Where Temple's bound loses for ¹A₁, ³B₂ and ¹B₂ in Be₃¹⁰⁺ (isosceles triangle with apex angle 120°, R = 0.8 bohr)

Two electrons move in the continuum around fixed nuclei: Be(1) and Be(3) are each a distance R from Be(2), at an angle of 120°, where R = 0.8. In atomic units Ĥ = h₁ + h₂ + 1/r₁₂, with h = −∇²/2 − 4/r_Be(1) − 4/r_Be(2) − 4/r_Be(3). Energies omit the nuclear repulsion, 2·16/0.8 + 16/1.3856 ≈ 51.547. The point group is C2v, with Be(1) at (0, 0.69, −0.13), Be(2) at (0, 0, 0.27) and Be(3) at (0, −0.69, −0.13). In each of the sectors ¹A₁ (totally symmetric), ³B₂ (transforming like y) and ¹B₂, the levels are E₀ ≤ E₁ ≤ …, with each multiplet counted once. How is a trial function's residual spread over kinetic energy, and what does weighting it gain?

Bounds are rounded outwards (lower ones and ρ down, upper ones up), and gaps and percentages come from the printed numbers. Gaps, w and w·m are rounded up, and shares of ‖r‖² down.

Certified lower bounds on the levels of h include −18.707 (1a₁), −15.795 (1b₂), −14.248 (2a₁) and −7.936 (2b₂). Their sums bound the levels of Ĥ, as the repulsion is positive. Bazley's projection, 1/r₁₂ ≥ (Q r₁₂ Q)⁻¹ with Q spanned by the pairs of 40 orbitals, restores part of it:

sector | some low configurations without repulsion | Bazley's E₀ ≥ | Bazley's E₁ ≥
¹A₁ | (1a₁)² −37.414, 1a₁ 2a₁ −32.955, (1b₂)² −31.590 | −35.564 | −31.265
³B₂ | 1a₁ 1b₂ −34.502, 1b₂ 2a₁ −30.043, 1a₁ 2b₂ −26.643 | −33.417 | −29.109
¹B₂ | 1a₁ 1b₂ −34.502, 1b₂ 2a₁ −30.043, 1a₁ 2b₂ −26.643 | −32.886 | −28.102

For a normalized ψ of K symmetrized correlated Gaussians, λ = ⟨Ĥ⟩ is an upper bound and r = (Ĥ − λ)ψ is the residual. If λ < ρ ≤ E₁, then (Ĥ − E₀)(Ĥ − ρ) ≥ 0, which gives Temple's E₀ ≥ λ − ‖r‖²/(ρ − λ). Even with half its kinetic energy, h is certified to stay above −29. So with T the electrons' kinetic energy and any s > 0, Ĥ + c ≥ (T + s)/2 for c = 58 + s/2. Dividing the product by Ĥ + c discounts the residual's short wavelengths, and gives the weighted bound E₀ ≥ λ − μ(ρ + c)/(ρ − λ) for a certified μ ≥ 2⟨r|(T + s)⁻¹|r⟩. Both norms are rounded up far enough to cover the rounding of λ.

Both norms come from m(t) = ⟨r|exp(−tT)|r⟩, in which kinetic energies above about 1/t are damped: ‖r‖² = m(0), and μ must be at least 2∫exp(−st)m(t)dt over t > 0. That integrand is convex, so trapezoids overestimate it, and any μ ≥ Σ w·m will do. The weight w is exp(−st) times the lengths of the intervals beside t, with 2/s for the unbounded one. Each sector's first table has m for several bases, and that sum for the largest, all rounded up. Its second compares some smaller bases' gaps with their error, estimated by the height δ of their λ above the best one.

¹A₁ has ρ = −31.27, s = 10 and c = 63:

t | m, K = 16 | m, K = 64 | m, K = 256 | w | w·m
0 | 46.9 | 9.81 | 1.57 | 1.00×10⁻⁶ | 1.57×10⁻⁶
1×10⁻⁶ | not computed | not computed | 0.0923 | 5.00×10⁻⁶ | 4.62×10⁻⁷
5×10⁻⁶ | not computed | 2.62 | 0.0287 | 1.90×10⁻⁵ | 5.46×10⁻⁷
2×10⁻⁵ | not computed | 1.17 | 0.0107 | 9.50×10⁻⁵ | 1.02×10⁻⁶
0.0001 | 15.5 | 0.372 | 0.00384 | 0.000480 | 1.85×10⁻⁶
0.0005 | 6.00 | 0.0894 | 0.00121 | 0.00190 | 2.30×10⁻⁶
0.002 | 2.09 | 0.0282 | 0.000394 | 0.00932 | 3.68×10⁻⁶
0.01 | 0.428 | 0.00641 | 7.26×10⁻⁵ | 0.0435 | 3.16×10⁻⁶
0.05 | 0.0548 | 0.000736 | 6.57×10⁻⁶ | 0.116 | 7.63×10⁻⁷
0.2 | 0.00576 | 6.60×10⁻⁵ | 4.38×10⁻⁷ | 0.0474 | 2.08×10⁻⁸

The sum is at most 1.54×10⁻⁵. With μ = 1.54×10⁻⁵ and λ = −35.432594 the gap is 1.54×10⁻⁵·31.73/4.162594 ≤ 0.000118, against Temple's 1.57/4.162594 ≤ 0.378. So E₀ ∈ [−35.432712, −35.432594].

K | λ | δ | ‖r‖² | μ | Temple gap/δ | weighted gap/δ
4 | −35.009 | 0.424 | 111 | 0.696 | 70 | 14
8 | −35.300 | 0.133 | 82.1 | 0.274 | 153 | 16
16 | −35.403 | 0.0296 | 46.9 | 0.0683 | 383 | 18
32 | −35.4281 | 0.00449 | 24.3 | 0.0110 | 1302 | 19
64 | −35.43214 | 0.000454 | 9.81 | 0.00119 | 5192 | 20

³B₂ has ρ = −29.109, s = 10 and c = 63:

t | m, K = 16 | m, K = 64 | m, K = 256 | w | w·m
0 | 47.3 | 8.52 | 1.40 | 1.00×10⁻⁶ | 1.40×10⁻⁶
1×10⁻⁶ | not computed | not computed | 0.0403 | 5.00×10⁻⁶ | 2.02×10⁻⁷
5×10⁻⁶ | not computed | 1.48 | 0.0137 | 1.90×10⁻⁵ | 2.61×10⁻⁷
2×10⁻⁵ | not computed | 0.478 | 0.00565 | 9.50×10⁻⁵ | 5.37×10⁻⁷
0.0001 | 12.2 | 0.158 | 0.00218 | 0.000480 | 1.05×10⁻⁶
0.0005 | 3.77 | 0.0497 | 0.000848 | 0.00190 | 1.62×10⁻⁶
0.002 | 1.35 | 0.0159 | 0.000309 | 0.00932 | 2.88×10⁻⁶
0.01 | 0.287 | 0.00364 | 5.37×10⁻⁵ | 0.0435 | 2.34×10⁻⁶
0.05 | 0.0380 | 0.000437 | 3.84×10⁻⁶ | 0.116 | 4.46×10⁻⁷
0.2 | 0.00331 | 4.24×10⁻⁵ | 2.73×10⁻⁷ | 0.0474 | 1.30×10⁻⁸

The sum is at most 1.08×10⁻⁵. With μ = 1.08×10⁻⁵ and λ = −33.3776407 the gap is 1.08×10⁻⁵·33.891/4.2686407 ≤ 0.0000858, against Temple's 1.40/4.2686407 ≤ 0.328. So E₀ ∈ [−33.3777265, −33.3776407].

K | λ | δ | ‖r‖² | μ | Temple gap/δ | weighted gap/δ
4 | −32.925 | 0.453 | 134 | 0.878 | 78 | 17
8 | −33.274 | 0.104 | 92.3 | 0.224 | 213 | 18
16 | −33.357 | 0.0206 | 47.3 | 0.0474 | 541 | 18
32 | −33.3750 | 0.00264 | 22.2 | 0.00643 | 1971 | 19
64 | −33.37739 | 0.000251 | 8.52 | 0.000646 | 7952 | 20

¹B₂ has ρ = −28.102, s = 10 and c = 63:

t | m, K = 16 | m, K = 64 | m, K = 256 | w | w·m
0 | 47.8 | 8.87 | 1.49 | 1.00×10⁻⁶ | 1.49×10⁻⁶
1×10⁻⁶ | not computed | not computed | 0.0485 | 5.00×10⁻⁶ | 2.43×10⁻⁷
5×10⁻⁶ | not computed | 1.64 | 0.0169 | 1.90×10⁻⁵ | 3.22×10⁻⁷
2×10⁻⁵ | not computed | 0.694 | 0.00688 | 9.50×10⁻⁵ | 6.54×10⁻⁷
0.0001 | 12.1 | 0.253 | 0.00267 | 0.000480 | 1.29×10⁻⁶
0.0005 | 3.77 | 0.0752 | 0.000969 | 0.00190 | 1.85×10⁻⁶
0.002 | 1.44 | 0.0249 | 0.000339 | 0.00932 | 3.16×10⁻⁶
0.01 | 0.422 | 0.00554 | 6.90×10⁻⁵ | 0.0435 | 3.01×10⁻⁶
0.05 | 0.0690 | 0.000611 | 6.46×10⁻⁶ | 0.116 | 7.50×10⁻⁷
0.2 | 0.00472 | 6.28×10⁻⁵ | 3.57×10⁻⁷ | 0.0474 | 1.70×10⁻⁸

The sum is at most 1.28×10⁻⁵. With μ = 1.28×10⁻⁵ and λ = −32.7871934 the gap is 1.28×10⁻⁵·34.898/4.6851934 ≤ 0.0000954, against Temple's 1.49/4.6851934 ≤ 0.319. So E₀ ∈ [−32.7872888, −32.7871934].

K | λ | δ | ‖r‖² | μ | Temple gap/δ | weighted gap/δ
4 | −32.380 | 0.407 | 139 | 0.819 | 80 | 16
8 | −32.683 | 0.104 | 94.3 | 0.220 | 198 | 16
16 | −32.758 | 0.0292 | 47.8 | 0.0579 | 352 | 15
32 | −32.7840 | 0.00319 | 21.5 | 0.00762 | 1440 | 18
64 | −32.78682 | 0.000373 | 8.87 | 0.000952 | 5076 | 19

At most 2.72 m(t) of ‖r‖² can lie at kinetic energies T < 1/t, so the rest lies higher. That share is shown for the largest basis, using a lower bound on its ‖r‖². The table also gives the factors by which the error and the two norms fall as K grows, and the enclosure's width relative to the ionization energy (the ion's ground energy, from a separate trial function, less this level's upper bound: −18.690 + 35.432 = 16.742 for ¹A₁, −18.690 + 33.377 = 14.687 for ³B₂, −18.690 + 32.787 = 14.097 for ¹B₂).

sector | share of ‖r‖² | K | δ falls by | μ by | ‖r‖² by | width | seconds for the largest basis
¹A₁ | 1 − 2.72·0.0923/1.56 ≥ 83% at T > 1000000 | 16 → 64 | 65 | 57 | 4.8 | 0.00070% | 40
³B₂ | 1 − 2.72·0.0403/1.39 ≥ 92% at T > 1000000 | 16 → 64 | 82 | 73 | 5.6 | 0.00058% | 34
¹B₂ | 1 − 2.72·0.0485/1.48 ≥ 91% at T > 1000000 | 16 → 64 | 78 | 61 | 5.4 | 0.00068% | 38